A sum of squares for eight Majorana fermions with six couplings

The γᵢ are Hermitian, with γᵢγⱼ + γⱼγᵢ = 2δᵢⱼ, and act on 16 states, of both fermion parities. A string is a Hermitian product such as iγ₁γ₂, and squares to 1. Enclose the lowest eigenvalue E₀ of
  (a) H = 4iγ₂γ₅ − 2iγ₇γ₈ − 2γ₁γ₂γ₅γ₆ − 2γ₁γ₃γ₄γ₆ + γ₁γ₃γ₄γ₇ + 2γ₁γ₃γ₇γ₈
  (b) H = iγ₂γ₅ − iγ₇γ₈ − γ₁γ₂γ₅γ₆ + γ₁γ₃γ₄γ₆ − γ₁γ₃γ₄γ₇ + γ₁γ₃γ₇γ₈
  (c) H = 3iγ₂γ₅ − 3iγ₇γ₈ − 3γ₁γ₂γ₅γ₆ + γ₁γ₃γ₄γ₆ + γ₁γ₃γ₄γ₇ − 3γ₁γ₃γ₇γ₈

Bounds are rounded outwards (lower ones down, upper ones up). Unless stated otherwise, percentages come from the rounded numbers as printed.

(a) Giving each term its own lowest eigenvalue, E₀ ≥ −13. The aim is to write the energy as a constant plus squares A†A, whose means cannot be negative. Take
  A₁ = 6γ₁γ₃γ₄γ₆ + γ₆γ₇ + 4γ₂γ₃γ₄γ₅ − 4γ₄γ₆γ₇γ₈
    A₁†A₁ = 69 + 12γ₁γ₃γ₄γ₇ − 48γ₁γ₂γ₅γ₆ + 48γ₁γ₃γ₇γ₈
  A₂ = 4γ₄ − 4γ₁γ₃γ₆ + γ₁γ₃γ₇
    A₂†A₂ = 33 − 32γ₁γ₃γ₄γ₆ + 8γ₁γ₃γ₄γ₇
Let W = 2A₁†A₁ + 3A₂†A₂, and compare it with the energy term by term:
operator | coefficient in W | in 48H
iγ₂γ₅ | 0 | 192
iγ₇γ₈ | 0 | −96
γ₁γ₂γ₅γ₆ | 2·(−48) = −96 | −96
γ₁γ₃γ₄γ₆ | 3·(−32) = −96 | −96
γ₁γ₃γ₄γ₇ | 2·12 + 3·8 = 48 | 48
γ₁γ₃γ₇γ₈ | 2·48 = 96 | 96
1 | 2·69 + 3·33 = 237 | 0
So 48H = W − 237 + 192iγ₂γ₅ − 96iγ₇γ₈. As ⟨W⟩ ≥ 0 and no string's mean exceeds 1 in size, E₀ ≥ (−237 − 192 − 96)/48 = −175/16 = −10.9375.

For an upper bound, start from the state with iγ₁γ₃ = iγ₇γ₈ = 1, iγ₂γ₅ = iγ₄γ₆ = −1. With c = cos θ and s = sin θ, U = exp(iθG/2) has U†PU = cP + i·sPG if P anticommutes with G. Apply U for
  G = iγ₂γ₃γ₅γ₆γ₇γ₈, c₁ = 21/29, s₁ = −20/29
Only products of the fixed strings have nonzero means in the starting state, so ⟨iγ₂γ₅⟩ = −1, ⟨iγ₇γ₈⟩ = ⟨γ₁γ₃γ₄γ₆⟩ = 1, ⟨γ₁γ₂γ₅γ₆⟩ = −s₁ = 20/29, ⟨γ₁γ₃γ₄γ₇⟩ = 0, ⟨γ₁γ₃γ₇γ₈⟩ = −c₁ = −21/29. This gives ⟨H⟩ = 4·(−1) − 2 − 2·(20/29) − 2 + 2·(−21/29) = −314/29 ≤ −10.8275.

Hence −10.9375 ≤ E₀ ≤ −10.8275, a gap of 1.0% of the trial energy's depth below the spectrum's mean (at 0). Numerically (uncertified) E₀ ≈ −10.9013, so the upper bound has 67% of the slack. Of the unrounded lower bound's slack in the ground state, in shares rounded to add up, the squares in turn hold 11%, 31%, and the leftover terms 58%.

(b) Term by term, E₀ ≥ −6. Take
  A₁ = 1 − 3γ₁γ₃γ₄γ₇ + 2γ₄γ₈ + 2γ₂γ₃γ₄γ₅γ₆γ₇
    A₁†A₁ = 18 − 6γ₁γ₃γ₄γ₇ + 12γ₁γ₃γ₇γ₈ − 12γ₁γ₂γ₅γ₆
  A₂ = 4 − 2iγ₇γ₈ + 2γ₁γ₃γ₄γ₆ − γ₁γ₃γ₄γ₇
    A₂² = 25 − 16iγ₇γ₈ + 16γ₁γ₃γ₄γ₆ − 8γ₁γ₃γ₄γ₇ − 8iγ₁γ₃γ₄γ₆γ₇γ₈
Let W = 4A₁†A₁ + 3A₂²:
operator | in W | in 48H
iγ₂γ₅ | 0 | 48
iγ₇γ₈ | 3·(−16) = −48 | −48
γ₁γ₂γ₅γ₆ | 4·(−12) = −48 | −48
γ₁γ₃γ₄γ₆ | 3·16 = 48 | 48
γ₁γ₃γ₄γ₇ | 4·(−6) + 3·(−8) = −48 | −48
γ₁γ₃γ₇γ₈ | 4·12 = 48 | 48
iγ₁γ₃γ₄γ₆γ₇γ₈ | 3·(−8) = −24 | 0
1 | 4·18 + 3·25 = 147 | 0
So 48H = W − 147 + 48iγ₂γ₅ + 24iγ₁γ₃γ₄γ₆γ₇γ₈. Thus E₀ ≥ (−147 − 48 − 24)/48 = −73/16 = −4.5625.

For an upper bound, start from the state with iγ₁γ₃ = iγ₄γ₆ = iγ₇γ₈ = 1, iγ₂γ₅ = −1. Apply U in turn for
  G = iγ₂γ₃γ₅γ₆γ₇γ₈, c₁ = 21/29, s₁ = −20/29
  G = iγ₆γ₇, c₂ = 24/25, s₂ = −7/25
Then ⟨iγ₂γ₅⟩ = −1, ⟨iγ₇γ₈⟩ = c₂ = 24/25, ⟨γ₁γ₂γ₅γ₆⟩ = −s₁c₂ = 96/145, ⟨γ₁γ₃γ₄γ₆⟩ = −c₂ = −24/25, ⟨γ₁γ₃γ₄γ₇⟩ = −s₂ = 7/25, ⟨γ₁γ₃γ₇γ₈⟩ = −c₁c₂ = −504/725. This gives ⟨H⟩ = −1 − 24/25 − 96/145 − 24/25 − 7/25 − 504/725 = −3304/725 ≤ −4.5572.

Hence −4.5625 ≤ E₀ ≤ −4.5572, a gap of 0.12% of the trial energy's depth below the spectrum's mean (at 0). Numerically E₀ ≈ −4.55765, so the lower bound has 92% of the slack. The squares hold 47%, 53%, and the leftover terms 0%.

(c) Term by term, E₀ ≥ −14. Take
  A₁ = 6 − 6iγ₇γ₈ + iγ₁γ₃γ₄γ₈
    A₁†A₁ = 73 − 72iγ₇γ₈ + 12γ₁γ₃γ₄γ₇
  A₂ = 9 − 6γ₁γ₂γ₅γ₆ + γ₁γ₃γ₄γ₇ − 6γ₁γ₃γ₇γ₈
    A₂² = 154 − 108γ₁γ₂γ₅γ₆ + 18γ₁γ₃γ₄γ₇ − 108γ₁γ₃γ₇γ₈
Let W = 3A₁†A₁ + 2A₂²:
operator | in W | in 72H
iγ₂γ₅ | 0 | 216
iγ₇γ₈ | 3·(−72) = −216 | −216
γ₁γ₂γ₅γ₆ | 2·(−108) = −216 | −216
γ₁γ₃γ₄γ₆ | 0 | 72
γ₁γ₃γ₄γ₇ | 3·12 + 2·18 = 72 | 72
γ₁γ₃γ₇γ₈ | 2·(−108) = −216 | −216
1 | 3·73 + 2·154 = 527 | 0
So 72H = W − 527 + 216iγ₂γ₅ + 72γ₁γ₃γ₄γ₆. Thus E₀ ≥ (−527 − 216 − 72)/72 = −815/72 ≥ −11.3195.

For an upper bound, start from the state with iγ₁γ₃ = iγ₂γ₅ = iγ₄γ₆ = −1, iγ₇γ₈ = 1. Apply U for
  G = iγ₂γ₃γ₅γ₆γ₇γ₈, c₁ = 21/29, s₁ = 20/29
Then ⟨iγ₂γ₅⟩ = ⟨γ₁γ₃γ₄γ₆⟩ = −1, ⟨iγ₇γ₈⟩ = 1, ⟨γ₁γ₂γ₅γ₆⟩ = s₁ = 20/29, ⟨γ₁γ₃γ₄γ₇⟩ = 0, ⟨γ₁γ₃γ₇γ₈⟩ = c₁ = 21/29. This gives ⟨H⟩ = 3·(−1) − 3 − 3·(20/29) − 1 − 3·(21/29) = −326/29 ≤ −11.2413.

Hence −11.3195 ≤ E₀ ≤ −11.2413, a gap of 0.70% of the trial energy's depth below the spectrum's mean (at 0). Numerically E₀ ≈ −11.3031, so the upper bound has 79% of the slack. The squares hold 20%, 35%, and the leftover terms 45%.